Grand potential of free fermions on the square-kagome lattice with two types of bond at T = 1/2

The infinite square-kagome lattice has sites A to F in each cell (r₁,r₂). With a bare letter meaning cell 0, the bonds of type 1 are the translates of A–C, A–D, A–F(0,−1), B–C(1,0), B–E, B–F(0,−1), C–D, C–E(−1,0), D–F and E–F; those of type 2 are the translates of A–B and D–E. Spinless fermions hop with the one-particle matrix h, whose elements are −3 on type 1 and −1 on type 2, with site energies 1 measured from the chemical potential. With Boltzmann's constant 1, bound W = 1/2 − T ln 2 − Ω, where Ω is the grand potential per site.

Bounds are rounded outwards (lower ones down, upper ones up), and the gaps between them come from the printed numbers.

Over h's eigenvalues ε, Ω = ⟨ε⟩/2 − T⟨ln 2cosh(ε/2T)⟩. So W is the mean of g(x) = (1/2) ln cosh(√x) over the spectrum of x = h². As a sum of T ln(1 + x/ν²) over Matsubara frequencies ν, g has derivatives of alternating sign. The absolute entries of h map the site weights (6, 6, 7, 6, 6, 7) to (72, 72, 79, 72, 72, 79), at most 12 times as much, so x ≤ 144.

Summing the squares in a row of hᵏ gives the diagonal of h²ᵏ.
At A, B, D and E, h²: 3×3² + 2×1² = 29; h⁴: 29² + 5×9² + 7² + 6² + 4×3² = 1367; h⁶: 165² + 147² + 126² + 54² + 40² + 36² + 10×27² + 18² + 13² + 6×9² = 78791.
At C, h²: 4×3² + 1² = 37; h⁴: 37² + 4×9² + 8×3² = 1765; h⁶: 4×147² + 4×36² + 8×27² + 2×18² + 4×9² + 1² = 98425.
At F, h²: 4×3² + 1² = 37; h⁴: 37² + 8×9² + 4×3² = 2053; h⁶: 4×165² + 73² + 2×54² + 8×27² + 4×18² + 4×9² = 127513.

For k = 0, 1, …, the moments mₖ = ⟨xᵏ⟩ begin 1, 95/3, 4643/3, 270551/3, 17499659/3, 1212226055/3, 88263296507/3. The means of (144 − x)xᵏ begin 337/3, 9037/3, 398041/3, 21459685/3, 1307724841/3, 86297255413/3.

A Gauss, Radau or Lobatto rule replaces the spectrum by a few weighted nodes with the same moments up to order K, fixing none, one or both ends of x's range as nodes. The others are the roots of a polynomial that is orthogonal under the weight which vanishes at those ends. The rule integrates a Hermite interpolant of g, whose remainder has one sign, so rules with a node at 0 give lower bounds and the others upper bounds.
K = 1: Lobatto gives (337/432) g(0) + (95/432) g(144), so W ≥ 1.243.
   Gauss gives g(95/3), so W ≤ 2.468.
K = 2: Radau gives 0.3521 g(0) + 0.6479 g(4643/95), so W ≥ 2.040.
   Radau gives 0.9586 g(9037/337) + 0.04139 g(144) ≈ 2.150 + 0.234, so W ≤ 2.384.
K = 3: Lobatto gives 0.3052 g(0) + 0.6842 g(44.05) + 0.01062 g(144) ≈ 0 + 2.033 + 0.060, so W ≥ 2.093.
   Gauss, from the roots of 613x² − 46321x + 518112, gives 0.62671745 g(13.651556) + 0.373282551 g(61.9128809) ≈ 0.9407880 + 1.3392122, so W ≤ 2.281.
K = 4: Radau, from the roots of 28784x² − 2821523x + 55924119, gives 0.1989 g(0) + 0.57777 g(27.581) + 0.22332 g(70.443) ≈ 0 + 1.3169 + 0.8598, so W ≥ 2.176.
   Radau, from the roots of 13496x² − 934881x + 9129253, gives 0.56994 g(11.762) + 0.42739 g(57.509) + 0.002669 g(144) ≈ 0.7801 + 1.4724 + 0.0151, so W ≤ 2.268.
K = 5: Lobatto, from the roots of x² − 92.298x + 1690.7, gives 0.1831 g(0) + 0.55368 g(25.196) + 0.2626 g(67.10) + 0.0006654 g(144) ≈ 0 + 1.1977 + 0.9845 + 0.0038, so W ≥ 2.186.
   Gauss, from the roots of 926994x³ − 112142881x² + 3408696175x − 17981964612, gives 0.3836 g(6.650) + 0.47156 g(38.436) + 0.1448 g(75.89) ≈ 0.363 + 1.298 + 0.581, so W ≤ 2.242.

Gaps are relative to the last row's midpoint, W ≈ 2.22, and some odd K are skipped.
K | W ≥ | W ≤ | gap/W
6 | 2.200 | 2.237 | 1.7%
7 | 2.203 | 2.225 | 0.99%
8 | 2.210 | 2.224 | 0.63%
10 | 2.2139 | 2.2197 | 0.26%
12 | 2.2154 | 2.2181 | 0.12%
14 | 2.2161 | 2.2174 | 0.059%
16 | 2.21650 | 2.21703 | 0.024%
18 | 2.21663 | 2.21689 | 0.012%
20 | 2.21670 | 2.21682 | 0.0054%
These rules and 20 exact moments took 0.4 s. The high-temperature series begins with about 7.91667 − 64.4861 + 1002.04 − 19675.5 ≈ −18730, with growing terms. At K = 8, knowing only x ≤ 288 gives W ≤ 2.224, and having no ceiling W ≤ 2.225, which multiply the gap by 1.0 and 1.1.

The derivatives of ½√x tanh(√x/2T) and of √x alternate too. At K = 20, the first gives the energy −2.03495 ≤ ⟨H − μN⟩ ≤ −2.03418 per site, hence for the entropy s = (⟨H − μN⟩ − Ω)/T, 0.0566 ≤ s ≤ 0.0585. The second gives −2.0528 ≤ Ω ≤ −2.0446 at T = 0.